Ising model on the triangular lattice, with J₁, J₂, J₃, W and h

The infinite triangular lattice consists of the integer points (x, y), with metric R² = x² + xy + y². Each site has a spin σ = ±1, and H = Σ J σᵢσⱼ + Σ W σᵢσⱼσₖ − Σ h σᵢ, counting each pair once, with couplings labelled by symmetry class. W acts on every image of the straight row (0,0), (1,0), (2,0) (3 per site).

class | R² | example | pairs per site
1 | 1 | (0,0) to (1,0) | 3
2 | 3 | (0,0) to (1,1) | 3
3 | 4 | (0,0) to (2,0) | 3

Bound the ground-state energy per site, E₀, for (J₁, J₂, J₃, W, h) = (5, −1, −3, −2, 12), (5, 1, 1, 1, 1), (20, 13, 12, 6, 190), (10, 4, 2, −1, 37) and (8, 4, 1, −1, 22).

With spatial averages M = ⟨σ⟩, C = ⟨σᵢσⱼ⟩ and T = ⟨σᵢσⱼσₖ⟩, the energy per site is E = 3J₁C₁ + 3J₂C₂ + 3J₃C₃ + 3WT − hM. An inequality that holds in every state of a small cluster can be averaged over all the cluster's symmetry images. That makes it a linear constraint on these moments in any configuration, periodic or not. Below, a, b, c, … are the values on a cluster's sites, in order, and brackets give the classes of their pairs. Each step adds a constraint that the last optimum violates, and minimizes E again. The steps were picked from a wider search, with the final certificate known.

For (5, −1, −3, −2, 12), E = −12M + 15C₁ − 3C₂ − 9C₃ − 6T. Term by term, E ≥ −45 at the moments (M, C₁, C₂, C₃, T) = (1, −1, 1, 1, 1).
On the pair a (0,0), b (1,0) [in class 1], L₁ = ⟨(1−a)(1−b)⟩ = 1 − 2M + C₁ ≥ 0. It was −2 at the last optimum; now linear programming gives E ≥ −33 at (0, −1, 1, 1, 1).
On the right triangle a (0,0), b (2,0), c (0,1) [ac in class 1; bc in 2; ab in 3], ⟨(a−b+c)²⟩ = 3 + 2C₁ − 2C₂ − 2C₃ ≥ 1, as the sum is odd, so L₂ = 1 + C₁ − C₂ − C₃ ≥ 0. It was −2; now E ≥ −27 at (0, −1, −1, 1, 1).
On (0,0), (1,0), (0,1) [all pairs in class 1], (a+b+c)² ≥ 1 gives L₃ = 1 + 3C₁ ≥ 0. It was −2; now E ≥ −23 at (1/3, −1/3, −1/3, 1, 1).
On (0,0), (1,0), (2,0) [ac in class 3; abc in T], ⟨(1−a)(1+b)(1+c) + (1+a)(1+b)(1−c)⟩ = 2 + 2M − 2C₃ − 2T, so L₄ = 1 + M − C₃ − T ≥ 0. It was −2/3; now E ≥ −19 at (1/3, −1/3, 1/3, 1/3, 1).
On (0,0), (1,0), (2,0) [ab, bc in 1; ac in 3; abc in T], L₅ = ⟨(1−a)(1−b)(1−c)⟩ = 1 − 3M + 2C₁ + C₃ − T ≥ 0. It was −4/3, but (1/3, −1/3, −1/3, 1, 1/3) still reaches −19.
On the rhombus a (0,0), b (1,0), c (0,1), d (1,1) [ab, ac, bc, bd, cd in 1; ad in 2], ⟨(a+b+c+d−1)²⟩ = 5 − 8M + 10C₁ + 2C₂ ≥ 1, so L₆ = 2 − 4M + 5C₁ + C₂ ≥ 0. It was −4/3; now E ≥ −18 at (1/2, 0, 0, 1, 1/2).
The certificate is E + 18 = (27/4)L₁ + (15/4)L₂ + (45/8)L₄ + (3/8)L₅ + (3/4)L₆, in which no term is negative. From above, a search of periodic cells suggests σ = −1 only at (0,0), with periods (2,0), (0,2) (4-site 2×2 cell). Per cell 6 of 12, 6 of 12 and 0 of 12 pairs are antiparallel, which matches the optimum, so E₀ = −18.
Relative to the ordering energy (a uniformly random configuration’s energy minus this one’s), 18, the gap went 150%, 83%, 50%, 28%, 5.6%, 5.6%, 0, and dropping one constraint reopens it to 28% (L₂), 10% (L₄), 2.4% (L₅) or 5.6% (L₆). Dropping just L₁ costs nothing. For general couplings the multipliers are (6J₂ + 3W + 7h − 18J₁ − 24J₃)/8 on L₁, (6J₁ − 18J₂ + 3W − h)/8 on L₂, (18J₂ + h − 6J₁ − 24J₃ − 27W)/16 on L₄, (6J₁ − 18J₂ + 24J₃ − 21W − h)/16 on L₅ and (6J₁ + 6J₂ + 3W − h)/8 on L₆. Varying J₂ alone, the proof holds for −2 ≤ J₂ ≤ −2/3. Below −2 the structure is beaten by σ = +1 everywhere, with moments (1, 1, 1, 1, 1).

For (5, 1, 1, 1, 1), E = −M + 15C₁ + 3C₂ + 3C₃ + 3T. With L₁ to L₆, E ≥ −83/6 at (−1/6, −1/3, −1, −1, −1).
On (2,0), (0,1), (1,2) [all pairs in class 2], (a+b+c)² ≥ 1 gives L₇ = 1 + 3C₂ ≥ 0. It was −2; now E ≥ −12 at (0, −1/3, −1/3, −1, −1).
On (0,0), (2,0), (0,2) [all pairs in class 3], (a+b+c)² ≥ 1 gives L₈ = 1 + 3C₃ ≥ 0. It was −2; now E ≥ −10 at (0, −1/3, −1/3, −1/3, −1).
On a (0,−1), b (−1,0), c (0,0), d (1,0), e (0,1), add these lines, whose means follow the arrows:
  −(a + b + d + e) − 2c → −6M
  3(ac + bc + cd + ce) + 2(ab + de) → 16C₁
  2(ad + be) → 4C₂
  ae + bd → 2C₃
  ace + bcd → 2T
Over 2⁵ states the least sum is −6, so L₉ = 3 − 3M + 8C₁ + 2C₂ + C₃ + T ≥ 0. It was −5/3; now E ≥ −85/9 at (−5/9, −1/3, −1/3, −1/3, −1).
On the sites of L₅, L₁₀ = ⟨(1+a)(1+b)(1+c)⟩ = 1 + 3M + 2C₁ + C₃ + T ≥ 0. It was −8/3; now E ≥ −19/3 at (1/3, −1/3, 1, −1/3, −1).
The certificate is E + 19/3 = (1/4)L₆ + (1/12)L₈ + (11/8)L₉ + (11/8)L₁₀ + (1/4)(1 + T). Take σ = −1 only where x − y ≡ 0 mod 3 (3-site √3×√3 cell). Per cell 6 of 9, 0 of 9 and 6 of 9 pairs are antiparallel, which matches the optimum, so E₀ = −19/3.
Relative to the ordering energy, 19/3, the gap went 118%, 89%, 58%, 49%, 0, and dropping one constraint reopens it to 20% (L₉) or 49% (L₁₀). Dropping just L₆ or L₈ costs nothing. As C₂ = 1 − (15/8)L₆ − (1/8)L₈ + (23/16)L₉ − (17/16)L₁₀ − (3/8)(1 + T), and C₂ ≤ 1 always, any configuration within ε of E₀ has 1 − (15/2)ε ≤ C₂ ≤ 1.

For (20, 13, 12, 6, 190), E = −190M + 60C₁ + 39C₂ + 36C₃ + 18T. With L₁ to L₁₀, E ≥ −173 at (1, 1, −1/3, −1/3, −1).
On (0,0), (2,0) [in class 3], L₁₁ = ⟨(1−a)(1−b)⟩ = 1 − 2M + C₃ ≥ 0. It was −4/3; now E ≥ −1133/9 at (5/9, 1/9, −1/3, 1/9, −1).
On the regular hexagon a (1,0), b (2,0), c (0,1), d (2,1), e (0,2), f (1,2) [ab, ac, bd, ce, df, ef in 1; ad, ae, bc, bf, cf, de in 2; af, be, cd in 3], ⟨(a+b+c+d+e+f−3)²⟩ = 15 − 36M + 12C₁ + 12C₂ + 6C₃ ≥ 1, so L₁₂ = 7 − 18M + 6C₁ + 6C₂ + 3C₃ ≥ 0. It was −4; now E ≥ −901/9 at (4/9, −1/9, 1/3, −1/9, −1).
On a (0,0), b (1,0), c (2,0), d (0,1), e (1,1), f (0,2), add:
  −4(a + c + f) − 5(b + d + e) → −27M
  2(bd + be + de) + ab + ad + bc + ce + df + ef → 12C₁
  2(ae + bf + cd) → 6C₂
  ac + af + cf → 3C₃
  abc + adf + cef → 3T
Over 2⁶ states the least sum is −11, so L₁₃ = 11 − 27M + 12C₁ + 6C₂ + 3C₃ + 3T ≥ 0. It was −11/3; now E ≥ −811/9 at (7/9, 1, −1/9, 5/9, −1).
On (0,0), (1,1) [in class 2], L₁₄ = ⟨(1−a)(1−b)⟩ = 1 − 2M + C₂ ≥ 0. It was −2/3; now E ≥ −259/3 at (1/3, 1/3, −1/3, −1/3, −1).
On the sites of L₅, L₁₅ = ⟨(1−a)(1+b)(1−c)⟩ = 1 − M − 2C₁ + C₃ + T ≥ 0. It was −4/3; now E ≥ −245/3 at (2/3, 1/3, 1/3, 1/3, 0).
On the centred hexagon a (1,0), b (2,0), c (0,1), d (1,1), e (2,1), f (0,2), g (1,2) [ab, ac, ad, bd, be, cd, cf, de, df, dg, eg, fg in 1; ae, af, bc, bg, cg, ef in 2; ag, bf, ce in 3], ⟨(a+b+c+d+e+f+g−4)²⟩ = 23 − 56M + 24C₁ + 12C₂ + 6C₃ ≥ 1, so L₁₆ = 11 − 28M + 12C₁ + 6C₂ + 3C₃ ≥ 0. It was −2/3; now E ≥ −163/2 at (1/2, 1/6, 1/6, 0, −1/6).
The certificate is E + 163/2 = (99/8)L₁₁ + (13/8)L₁₂ + (37/8)L₁₃ + (33/8)L₁₅ + (1/4)L₁₆. Take σ = −1 only where 2x − y ≡ 0, 3 mod 8 (8-site cell). Per cell 10 of 24, 10 of 24 and 12 of 24 pairs are antiparallel, which matches the optimum, so E₀ = −163/2.
Relative to the ordering energy, 163/2, the gap went 112%, 54%, 23%, 11%, 5.9%, 0.20%, 0, and dropping one constraint reopens it to 2.7% (L₁₂), 9.2% (L₁₃), 5.9% (L₁₅) or 0.20% (L₁₆). Dropping just L₁₁ costs nothing. For general couplings the multipliers are (15J₁ − 9J₂ + 42J₃ − 3W − 3h)/8 on L₁₁, (J₁ + 9J₂ + 6J₃ − W − h)/8 on L₁₂, (5J₁ + J₂ + 6J₃ + 7W − h)/8 on L₁₃, (3W + 3h − 15J₁ − 3J₂ − 18J₃)/8 on L₁₅ and (h − 3J₁ − 3J₂ − 6J₃ − 3W)/4 on L₁₆. Varying W alone, the proof holds for 5/7 ≤ W ≤ 19/3.

For (10, 4, 2, −1, 37), E = −37M + 30C₁ + 12C₂ + 6C₃ − 3T. With L₁ to L₁₆, E ≥ −464/27 at (5/27, −5/27, −1/3, −5/27, −1/9).
On the centred triangle a (1,−1), b (−1,0), c (0,0), d (0,1) [ac, bc, cd in 1; ab, ad, bd in 2], ⟨(a+b+c+d−1)²⟩ = 5 − 8M + 6C₁ + 6C₂ ≥ 1, so L₁₇ = 2 − 4M + 3C₁ + 3C₂ ≥ 0. It was −8/27; now E ≥ −216/13 at (3/13, −7/39, −7/39, −3/13, −11/39).
On the sites of L₁₆, ⟨(a+b+c+d+e+f+g−2)²⟩ = 11 − 28M + 24C₁ + 12C₂ + 6C₃ ≥ 1, so L₁₈ = 5 − 14M + 12C₁ + 6C₂ + 3C₃ ≥ 0. It was −28/13; now E ≥ −104/7 at (3/7, −1/21, −1/21, 13/21, 5/21).
On the sites of L₁₆, ⟨(a+b+c+2d+e+f+g−3)²⟩ = 19 − 48M + 36C₁ + 12C₂ + 6C₃ ≥ 1, so L₁₉ = 3 − 8M + 6C₁ + 2C₂ + C₃ ≥ 0. It was −4/21; now E ≥ −44/3 at (1/3, −1/9, −1/9, 5/9, 1/3).
The certificate is E + 44/3 = 3L₅ + L₆ + (5/3)L₁₇ + (2/3)L₁₈ + L₁₉. Take σ = −1 only where 2x − y ≡ 0, 2 mod 6 (6-site cell). Per cell 10 of 18, 10 of 18 and 4 of 18 pairs are antiparallel, which matches the optimum, so E₀ = −44/3.
Relative to the ordering energy, 44/3, the gap went 17%, 13%, 1.3%, 0, and dropping one constraint reopens it to 15% (L₅), 3.6% (L₆), 4.8% (L₁₇), 6.6% (L₁₈) or 1.3% (L₁₉). The simpler choice of σ = −1 only at (0,0), with periods (2,0), (0,2) (4-site 2×2 cell) has moments (1/2, 0, 0, 1, 1/2), so the certificate's nonzero term is L₁₈ = 1, and it lies (2/3)·1 = 2/3 above the lower bound.

For (8, 4, 1, −1, 22), E = −22M + 24C₁ + 12C₂ + 3C₃ − 3T. With L₁ to L₁₉, E ≥ −13 at (0, −1/3, −1/3, 1/3, 2/3).
On the centred hexagon a (1,0), b (2,0), c (0,1), d (1,1), e (2,1), f (0,2), g (1,2), add:
  −3(a + b + c + d + e + f + g) → −21M
  3(ad + bd + cd + de + df + dg) + 2(ab + ac + be + cf + eg + fg) → 30C₁
  2(ae + af + bc + bg + cg + ef) → 12C₂
  ag + bf + ce → 3C₃
  −(adg + bdf + cde) → −3T
Over 2⁷ states the least sum is −11, so L₂₀ = 11 − 21M + 30C₁ + 12C₂ + 3C₃ − 3T ≥ 0. It was −4; now E ≥ −54/5 at (1/5, −1/15, −1/3, 1/5, 7/15).
The certificate is E + 54/5 = (27/20)L₅ + (1/5)L₇ + (8/5)L₁₇ + (11/20)L₂₀. Take σ = −1 only where 5x − y ≡ 0, 1, 3, 4, 6, 13 mod 15 (15-site cell). Per cell 24 of 45, 30 of 45 and 18 of 45 pairs are antiparallel, which matches the optimum, so E₀ = −54/5.
Relative to the ordering energy, 54/5, the gap went 20%, 0, and dropping one constraint reopens it to 8.5% (L₅), 2.7% (L₇), 4.9% (L₁₇) or 20% (L₂₀). The simpler choice of σ = −1 only where 2x − y ≡ 0, 2 mod 6 (6-site cell) has moments (1/3, −1/9, −1/9, 5/9, 1/3), so the certificate's nonzero term is L₇ = 2/3, and it lies (1/5)·(2/3) = 2/15 above the lower bound.

The searches whose results were kept took 0.8 s.